Ground state of 10 particles with the inverse-cube repulsion 1/r³ in a 3D quartic trap

10 identical classical particles move in 3 dimensions, each with the energy U = ρ⁴/4 at distance ρ from the centre. Each of the 45 pairs adds v = 1/r³, with r the straight-line distance. Enclose the lowest energy E₀ over all configurations.

Bounds are rounded outwards (lower ones down, upper ones up). Gaps come from the printed bounds, and shares of the gap are rounded so that they add up.

The tangent in r² at r = 1.82 gives v ≥ 0.41469 − 0.075117r² (rounded outwards). As Σ_pairs r² ≤ 10 Σρ², each particle is left with U − 0.75117ρ² ≥ −0.56426, and E₀ ≥ 13.01.

The best of 600 numerical descents (point group D4d), with its particles grouped by ρ, and with distances and energies from the unrounded positions:
particles | ρ | nearest r | ΣU | Σv within
10 | 1.29 to 1.31 | 1.39 | 6.967 | 9.289
The total, verified and rounded up, gives E₀ ≤ 16.256.

Let K(x, x′) = Σ_m K_m(ρ, ρ′) P_m(cos γ), with Legendre polynomials of the angle γ at the centre. If each K_m is a positive semidefinite form in a few functions of ρ, then Σ_ij K, with i = j included, is a sum of squares. Subtracting it and sharing the one-body terms among the pairs gives E₀ ≥ 45 min [v − 2K(x, x′) + W(x) + W(x′)] with W = [U − K(x, x)]/9. With functions adapted to the trial configuration above, a semidefinite program picks K at sampled positions, and the minimum is then bounded rigorously on small cells, and far out by the growth of U. Its dual, the relaxed optimum, is a pair distribution that no configuration need have. The table gives its (uncertified) particle count and mean ρ. Gaps are relative to 10a|v′(a)| = 11.2, with a = 1.39 the median nearest distance.
functions for m = 0, 1, … | relaxed optimum | lower bound | gap | seconds
3 1 1 | 10 at 1.24 | 14.63 | 15% | 6.8
3 2 1 1 | 10 at 1.29 | 16.015 | 2.2% | 8.3
4 2 2 1 1 1 | 10 at 1.29 | 16.147 | 0.97% | 8.7
5 3 2 2 2 1 1 | 10 at 1.29 | 16.147 | 0.97% | 9.1
5 4 3 3 2 2 2 1 1 | 10 at 1.29 | 16.169 | 0.78% | 12

A harmonic costs nothing on a thin shell where its own sum vanishes. On the trial's largest row, the unrounded angles give Σ_ij P_m(cos γ) = 0, 0.04, 0, 0.47, 25.68, 20.62, 1.82, 5.01 for m = 1 to 8. Of the best kernel's gap of 0.087 (with shares from unrounded values), 31% is the trial's Σ_ij K, led by m = 4 (13%), m = 8 (8%), m = 2 (5%) and m = 7 (5%). Passing from sampled positions to whole cells loses 2%, and the rest is pairs above the minimum.

In all, 16.169 ≤ E₀ ≤ 16.256, a gap of 0.78% against the tangent's 29%.